Blume–Capel model on the square lattice of alternating rows, with J₁, J₁′, J₁″ and D

The infinite square lattice of alternating rows consists of the integer points (x, y), of type A for even y and B for odd y, with metric R² = x² + y². Each site has a spin S = 0 or ±1, and H = Σ J SᵢSⱼ + Σ D Sᵢ², counting each pair once, with couplings labelled by symmetry class.

class | R² | example | pairs per site
1 | 1 | (0,0) to (0,1), A–B | 1
1′ | 1 | (0,0) to (1,0), A–A | 1/2
1″ | 1 | (0,1) to (1,1), B–B | 1/2

Bound the ground-state energy per site, E₀, for (J₁, J₁′, J₁″, D) = (−6, −5, 5, 3), (4, −3, 4, 3) and (−3, 2, −1, 2).

With spatial averages Q = ⟨S²⟩ and C = ⟨SᵢSⱼ⟩, the energy per site is E = J₁C₁ + (1/2)J₁′C₁′ + (1/2)J₁″C₁″ + (1/2)DQ_A + (1/2)DQ_B. An inequality that holds in every state of a small cluster can be averaged over all the cluster's symmetry images. That makes it a linear constraint on these moments in any configuration, periodic or not. Below, a, b, c, … are the values on a cluster's sites, in order, and brackets give the classes of their pairs. Each step adds a constraint that the last optimum violates, and minimizes E again. The steps were picked from a wider search, with the final certificate known.

For (−6, −5, 5, 3), E = (3/2)Q_A + (3/2)Q_B − 6C₁ − (5/2)C₁′ + (5/2)C₁″. Term by term, E ≥ −11 at the moments (Q_A, Q_B, C₁, C₁′, C₁″) = (0, 0, 1, 1, −1).
On the pair a (0,0), b (1,0) [types AA; in class 1′], the integer N = a−b has ⟨N⟩ = 0 and ⟨N²⟩ = 2Q_A − 2C₁′, so N(N−1) ≥ 0 gives L₁ = Q_A − C₁′ ≥ 0. It was −1 at the last optimum; now linear programming gives E ≥ −19/2 at (1, 0, 1, 1, −1).
On (0,0), (0,1) [types AB; in class 1], b² − ab ≥ 0 in all 3² states, so L₂ = Q_B − C₁ ≥ 0. It was −1; now E ≥ −8 at (1, 1, 1, 1, −1).
On the square a (0,0), b (1,0), c (0,1), d (1,1) [types AABB; ac, bd in class 1; ab in 1′; cd in 1″], −ab − ac − bd + cd ≥ −2 in all 3⁴ states, so L₃ = 2 − 2C₁ − C₁′ + C₁″ ≥ 0. It was −2; now E ≥ −19/4 at (0, 1/2, 1/2, 0, −1).
On the sites of L₃, a² + b² + c² + d² − ab − 2ac − 2bd + cd ≥ 0 in all 3⁴ states, so L₄ = 2Q_A + 2Q_B − 4C₁ − C₁′ + C₁″ ≥ 0. It was −2; now E ≥ −7/2 at (1, 0, 0, 1, −1).
On the sites of L₃, a² + b² + 3c² + 3d² − 2ab − 3ac − 3bd + 4cd ≥ 0 in all 3⁴ states, so L₅ = Q_A + 3Q_B − 3C₁ − C₁′ + 2C₁″ ≥ 0. It was −2; now E ≥ −10/3 at (1/3, 1, 1/3, 1/3, −1).
On the sites of L₃, a² + b² − 2ab − ac − bd + cd ≥ −1 in all 3⁴ states, so L₆ = 1 + 2Q_A − 2C₁ − 2C₁′ + C₁″ ≥ 0. It was −2/3; now E ≥ −13/4 at (1/2, 1, 1/2, 0, −1).
The certificate is E + 13/4 = (25/16)L₃ + (9/16)L₄ + (1/8)L₅ + (1/8)L₆, in which no term is negative. From above, a search of periodic cells suggests S = 0 where 2x + y ≡ 1 mod 4; otherwise S = −1 (4-site cell). Per cell SᵢSⱼ sums to 2 over 4, 2 over 2 and 0 over 2 pairs, and the moments are (1, 1/2, 1/2, 1, 0), so E₀ = −13/4.
Relative to the ordering energy (a uniformly random configuration’s energy minus this one’s), 2 + 13/4 = 21/4, the gap went 148%, 119%, 90%, 29%, 4.8%, 1.6%, 0, and dropping one constraint reopens it to 17% (L₃), 14% (L₄), 4.8% (L₅) or 1.6% (L₆). The simpler choice of S = +1 everywhere has moments (1, 1, 1, 1, 1), so the certificate's nonzero term is L₅ = 2, and it lies (1/8)·2 = 1/4 above the lower bound.

For (4, −3, 4, 3), E = (3/2)Q_A + (3/2)Q_B + 4C₁ − (3/2)C₁′ + 2C₁″. With L₁ to L₆, E ≥ −6 at (0, 0, −1, 0, −1).
On (0,1), (1,1) [types BB; in class 1″], a² + b² + 2ab ≥ 0 in all 3² states, so L₇ = Q_B + C₁″ ≥ 0. It was −1; now E ≥ −9/2 at (0, 1, −1, 0, −1).
On the sites of L₂, a² + ab ≥ 0 in all 3² states, so L₈ = Q_A + C₁ ≥ 0. It was −1, but (1, 1, −1, 1, −1) still reaches −9/2.
On the sites of L₃, a² + b² + c² + d² − ab + 2ac + 2bd + cd ≥ 0 in all 3⁴ states, so L₉ = 2Q_A + 2Q_B + 4C₁ − C₁′ + C₁″ ≥ 0. It was −2; now E ≥ −5/2 at (1, 1, −1/2, 1, −1).
On the sites of L₃, −ab + ac + bd + cd ≥ −2 in all 3⁴ states, so L₁₀ = 2 + 2C₁ − C₁′ + C₁″ ≥ 0. It was −1; now E ≥ −11/6 at (1/3, 1, −1/3, 1/3, −1).
On the sites of L₃, a² + b² − 2ab + ac + bd + cd ≥ −1 in all 3⁴ states, so L₁₁ = 1 + 2Q_A + 2C₁ − 2C₁′ + C₁″ ≥ 0. It was −2/3; now E ≥ −7/4 at (1/2, 1, −1/2, 0, −1).
The certificate is E + 7/4 = (1/4)L₇ + (5/8)L₉ + (5/8)L₁₀ + (1/8)L₁₁ + (3/8)(1 + C₁″). Take S = −1 at (1,1); S = 0 at (0,0); otherwise S = +1, with periods (2,0), (0,2) (4-site cell). Per cell SᵢSⱼ sums to −2 over 4, 0 over 2 and −2 over 2 pairs, which matches the optimum, so E₀ = −7/4.
Relative to the ordering energy, 2 + 7/4 = 15/4, the gap went 113%, 73%, 73%, 20%, 2.2%, 0, and dropping one constraint reopens it to 4.0% (L₇), 23% (L₉), 11% (L₁₀) or 2.2% (L₁₁). For general couplings the multipliers are (D − 2J₁ − 2J₁′)/4 on L₇, (2J₁ + 2J₁′ + D)/8 on L₉, (2J₁ − 2J₁′ − 3D)/8 on L₁₀, (D − 2J₁ − 2J₁′)/8 on L₁₁ and (2J₁ + 6J₁′ + 4J₁″ − D)/8 on (1 + C₁″). Varying J₁″ alone, the proof holds for J₁″ ≥ 13/4.

For (−3, 2, −1, 2), E = Q_A + Q_B − 3C₁ + C₁′ − (1/2)C₁″. With L₁ to L₁₁, E ≥ −7/2 at (0, 1, 1, −1, 1).
On the sites of L₂, a² − ab ≥ 0 in all 3² states, so L₁₂ = Q_A − C₁ ≥ 0. It was −1; now E ≥ −5/2 at (1, 1, 1, −1, 1).
On the sites of L₃, ab − ac − bd − cd ≥ −2 in all 3⁴ states, so L₁₃ = 2 − 2C₁ + C₁′ − C₁″ ≥ 0. It was −2; now E ≥ −3/2 at (0, 0, 0, −1, 1).
The certificate is E + 3/2 = L₂ + L₁₂ + (1/2)L₁₃ + (1/2)(1 + C₁′). Take S = −1 where x ≡ 0 mod 2; otherwise S = +1 (4-site cell). Per cell SᵢSⱼ sums to 4 over 4, −2 over 2 and −2 over 2 pairs, and the moments are (1, 1, 1, −1, −1), so E₀ = −3/2.
Relative to the ordering energy, 4/3 + 3/2 = 17/6, the gap went 71%, 35%, 0, and dropping one constraint reopens it to 18% (L₂), 18% (L₁₂) or 35% (L₁₃). The simpler choice of S = +1 everywhere has moments (1, 1, 1, 1, 1), so the certificate's nonzero term is 1 + C₁′ = 2, and it lies (1/2)·2 = 1 above the lower bound.

The searches whose results were kept took 0.1 s.